Bounds along a uniform stretch of He₂H³⁺ (isosceles triangle with apex angle 120°)

Two electrons move in the continuum around fixed nuclei: He(1) and H are each a distance R from He(2), at an angle of 120°. In atomic units Ĥ = h₁ + h₂ + 1/r₁₂ + 7.1547…/R, with h = −∇²/2 − 2/r_He(1) − 2/r_He(2) − 1/r_H, and the last term of Ĥ is the Coulomb energy among the centres. The point group is Cs, with He(1) at (0.72, 0, 0)R, He(2) at (−0.25, −0.24, 0)R and H at (−0.94, 0.48, 0)R. Enclose the lowest singlet and triplet at R = 0.8, 1.25 and 2.5, and the two-electron levels between those sizes.

Bounds are rounded outwards (lower ones down, upper ones up), with a²L rounded down and the tangents' coefficients up. Gaps come from the printed numbers.

Certified lower bounds on the lowest few levels of h are:

R | 1a′ | 2a′ | 3a′ | 1a″
0.8 | −5.876 | −3.572 | −2.677 | −2.488
1.25 | −4.632 | −3.430 | −2.411 | −2.153
2.5 | −3.2539 | −3.0109 | −1.8022 | −1.5840

The electrons' repulsion is positive, so filling those levels gives a lower bound, called bare. Bazley's bound restores part of the repulsion, by the Cauchy–Schwarz inequality 1/r₁₂ ≥ (Q r₁₂ Q)⁻¹ on a set Q of orbital pairs. Correlated Gaussians give the upper bound. If that lies below Bazley's bound ρ on the next level of the same symmetry (or a later one, if several are treated together), their residual, weighted by the inverse kinetic energy, gives a third lower bound (Temple and Lehmann). The lowest singlet has no node and so is totally symmetric, while for other spins the lower bounds are taken over every symmetry and Gaussians are tried in the likeliest. The leading configurations' weights are uncertified. These first tables omit the Coulomb energy among the centres, and give in brackets the gap to the upper bound as a share of the trial function's mean electron repulsion W.

R | lowest singlet found | W | bare | Bazley | ρ | best enclosure
0.8 | ¹A′ (1a′)² 98% | 1.284 | −11.752 | −10.450 (6.3%) | −8.268 | [−10.3696373, −10.3695963] (0.0032%)
1.25 | ¹A′ (1a′)² 96% | 0.978 | −9.264 | −8.234 (5.3%) | −6.968 | [−8.1817893, −8.1817281] (0.0063%)
2.5 | ¹A′ (1a′)² 50%, 1a′ 2a′ 35% | 0.449 | −6.5078 | −5.9026 (6.5%) | −5.356 | [−5.8733221, −5.8732569] (0.015%)

R | lowest triplet found | W | bare | Bazley | ρ | best enclosure
0.8 | ³A′ 1a′ 2a′ 99% | 0.816 | −9.448 | −8.618 (2.2%) | −7.811 | [−8.600280, −8.600032] (0.030%)
1.25 | ³A′ 1a′ 2a′ 99% | 0.671 | −8.062 | −7.379 (2.3%) | −6.433 | [−7.363834, −7.363732] (0.015%)
2.5 | ³A′ 1a′ 2a′ over 99% | 0.404 | −6.2648 | −5.8558 (6.6%) | −4.667 | [−5.8291314, −5.8291171] (0.0035%)

R | triplet − singlet with Bazley's bounds | with the best
0.8 | [1.7515963, 1.849968] | [1.7693163, 1.7696053]
1.25 | [0.8027281, 0.870268] | [0.8178941, 0.8180573]
2.5 | [0.0174569, 0.0734829] | [0.0441255, 0.0442050]

Scaling lengths by R turns R²Ĥ into a kinetic energy plus R times a fixed potential, so for the total energy R²E is concave. At each size a, adding the centres' unrounded energy gives totals L ≤ E ≤ U. Chords of a²L bound R²E from below, and the trial function, of kinetic energy T, gives the tangent a²T + a(U − T)R from above. U is raised by 0.0001, which covers the rounding of T for R ≥ a/2.

a | singlet [L, U] | T | a²L | tangent | halfway to the next size
0.8 | [−1.4263, −1.4261] | 5.0519 | −0.9129 | 3.2333 − 5.1824R | E(1.025) ∈ [−2.27, −1.98]
1.25 | [−2.4581, −2.4578] | 3.7707 | −3.8408 | 5.8918 − 7.7856R | E(1.875) ∈ [−3.23, −2.47]
2.5 | [−3.0115, −3.0112] | 3.7678 | −18.8219 | 23.5488 − 16.9475R | —

a | triplet [L, U] | T | a²L | tangent | halfway to the next size
0.8 | [0.3430, 0.3435] | 5.7305 | 0.2195 | 3.6676 − 4.3096R | E(1.025) ∈ [−1.12, −0.72]
1.25 | [−1.6401, −1.6398] | 4.7583 | −2.5627 | 7.4349 − 7.9976R | E(1.875) ∈ [−3.01, −2.15]
2.5 | [−2.9673, −2.9671] | 4.0515 | −18.5457 | 25.3219 − 17.5465R | —